14 electrons with spin and two valleys in a two-dimensional parabolic dot

N = 14 electrons with spin and two valleys have H = Σ½(pᵢ² + rᵢ²) + ΣV(rᵢⱼ) on ℝ², in oscillator units, with V = 0.5/r for each of 91 pair distances r. E is the ground-state energy.

Bounds are rounded outwards (lower ones down, upper ones up), and the constants in the Onsager bound in the safe direction. Gaps come from the printed numbers.

Filling shells gives 4 × 1 + 8 × 2 + 2 × 3 = 26 for V = 0, of which 25 is internal. Keeping fractions x of the internal kinetic energy and y of the trap leaves 25√(xy).

Tangent: convexity in r² gives 1/r ≥ 3/(2 × 2.35) − r²/(2 × 2.35³). Over 91 pairs that uses 14 × 0.5/2.35³ = 0.53938 of the trap, so E ≥ 1 + 25√0.46062 + 68.25/2.35, at least 47.00.

Pairs: give them 0.4 of the kinetic energy and 0.74 of the trap, as 0.8p²/14 + 0.74r²/28 + 0.5/r each. Its levels are certified to be at least 0.4211 if even and 0.4348 if odd, and the Young diagram [4³,2] allows the most even pairs, (91 + 1)/2 = 46. So E ≥ 1 + 25√(0.6 × 0.26) + 46 × 0.4211 + 45 × 0.4348 ≥ 49.81. Giving them everything, as Hall and Post do, yields 49.56.

Onsager: centre a countercharge 14 on the centre of mass, ρ = 0, with surface density ∝ √(3.15² − ρ²). In the plane its potential is at least 10.5π(1 − ρ²/19.845)/3.15, and its self-energy is 58.8π/3.15. Spreading each electron on a sphere of radius 3.15/√42 costs at most √42/3.15. As field energy is positive, ΣV + 0.52769 × ½Σρᵢ² ≥ 0.5 × (87.964 − 28.804) up to rounding, so E ≥ 1 + 25√0.47231 + 29.580, at least 47.76.

From above, average the C(12, 2) determinants of least quanta at internal frequency Ω. By relative quanta q, with 1/r in units of √(πΩ/2):
q | pairs | ⟨1/r⟩ | product
0 | 2787/88 | 1 | 31.670
1 | 885/22 | 1/2 | 20.114
2 | 603/44 | 1/2 | 6.852
3 | 115/22 | 3/8 | 1.960
4 | 15/88 | 3/8 | 0.064
The sum is 60.660, so the energy is 1 + 12.5(Ω + 1/Ω) + 38.013√Ω, and Ω = 0.58 gives E ≤ 58.76.

Relative to the shift 58.76 − 26, the gaps are 36% for the tangent, 27% for pairs and 34% for Onsager, so 49.81 ≤ E ≤ 58.76.

For other N:
N | free | tangent point | tangent bound | radius | Onsager | Ω | upper
7 | 10 | 2 | 15.62 | 2.75 | 14.75 | 0.64 | 19.05
13 | 23 | 2.3 | 41.44 | 3.05 | 41.78 | 0.58 | 51.79
15 | 29 | 2.4 | 52.75 | 3.2 | 53.98 | 0.58 | 65.98
28 | 72 | 2.85 | 145.10 | 3.7 | 158.02 | 0.53 | 184.39